12 repelling beads joined by 12 springs

Classical beads a to l move in a plane. Each of the springs ab, bc, cd, cl, de, ef, eh, fg, hi, ij, il, jk has the energy r²/2, and each of the 66 pairs of beads adds 1/r³, r being their distance. Springs can cross. Enclose the lowest energy E₀.

Bounds are rounded outwards (lower ones down, upper ones up), the best c down, and energies in other dimensions up. Gaps come from the printed bounds.

For any w > 0, 1/r³ ≥ m(w) − wr²/2 with m = (5/2)(w/3)^(3/5), and equality at w = 3/r⁵. Giving each pair a weight w leaves Σ m(w) plus a quadratic form in the positions, with the matrix Ω = L − L(w), where L is the springs' graph Laplacian and L(w) that of the weights. So Ω ⪰ 0 proves E₀ ≥ Σ m(w).

Equal weights. The degrees are 1, 2, 3, 2, 3, 2, 1, 2, 3, 2, 1, 2, and det(λ − L) = λ(λ³ − 8λ² + 17λ − 8)(λ⁴ − 8λ³ + 20λ² − 17λ + 3)². Its lowest nonzero root, 0.236, must cover the eigenvalue 12w of L(w), so w = 0.01966 (rounded down) and E₀ ≥ 8.07.

Paths. There are 12, 15, 15, 12, 9, 3 pairs at graph distances D = 1, 2, 3, 4, 5, 6. Try w = c/D⁵. By Cauchy–Schwarz a pair's r² is at most D times the sum of r² along a shortest path, so it loads each spring there by c/D⁴, shared equally among such paths. The loads, divided by c, are
cd cl de eh hi il: 1 + 3/16 + (9/2)/81 + (9/2)/256 + (7/2)/625 + 1/1296 = 1.267
bc ef ij: 1 + 3/16 + 4/81 + 5/256 + 5/625 + 2/1296 = 1.266
ab fg jk: 1 + 1/16 + 2/81 + 2/256 + 3/625 + 2/1296 = 1.1013
Loads up to 1 keep Ω ⪰ 0, so c ≈ 0.7893. The unrounded c gives m ≈ 1.1220, 0.1403, 0.0416, 0.0175, 0.0090, 0.0052 and E₀ ≥ 16.49. Testing Ω directly allows c = 0.8311, for 17.01.

Free weights. E is convex in the Gram matrix of the beads, so its minimum in 11 dimensions is easy to find, and its unrounded distances give the best w, here rounded down.
pairs | D | r | w | m
ab fg jk | 1 | 1.271 | 0.904 | 1.2172
bc ef ij | 1 | 1.323 | 0.74 | 1.0795
cd cl de eh hi il | 1 | 1.341 | 0.691 | 1.0360
ac eg ik | 2 | 2.594 | 0.0255 | 0.1431
bd bl df fh hj jl | 2 | 2.392 | 0.0383 | 0.1826
ce ci ei | 2 | 2.482 | 0.0318 | 0.1634
dh dl hl | 2 | 2.121 | 0.0699 | 0.2620
ad al dg gh hk kl | 3 | 3.576 | 0.00513 | 0.0547
be bi cf cj ej fi | 3 | 3.687 | 0.0044 | 0.0499
ch di el | 3 | 2.657 | 0.0226 | 0.1331
ae ai cg ck ek gi | 4 | 4.903 | 0.00105 | 0.0211
bf bj fj | 4 | 4.773 | 0.00121 | 0.0230
bh dj fl | 4 | 3.980 | 0.003 | 0.0396
af aj bg bk fk gj | 5 | 5.908 | 0.000416 | 0.0121
ah dk gl | 5 | 5.251 | 0.000751 | 0.0173
ag ak gk | 6 | 6.975 | 0.000181 | 0.0073
Ω has the diagonal 0.056, 0.264, 0.755, 0.365, 0.755, 0.264, 0.056, 0.365, 0.755, 0.264, 0.056, 0.365, and exact elimination finds only the positive pivots 0.06, 0.100, 0.277, 0.184, 0.326, 0.137, 0.009, 0.07, 0.07, 0.05, 0.0008. So E₀ ≥ 17.394. Weights of 14 digits (0.02 s) give 17.404653, and with the best of 150 descents in 2D,
17.404653 ≤ E₀ ≤ 17.404654.

Relative to the upper bound, the gap is 54% with equal weights, 5.3% with paths, 2.3% with the best c and under 0.0001% with free weights. The relaxed optimum spans 2 dimensions (numerically), with Σx² = 41.0, 41.0 along its principal axes. In 1D the best found is 35.236.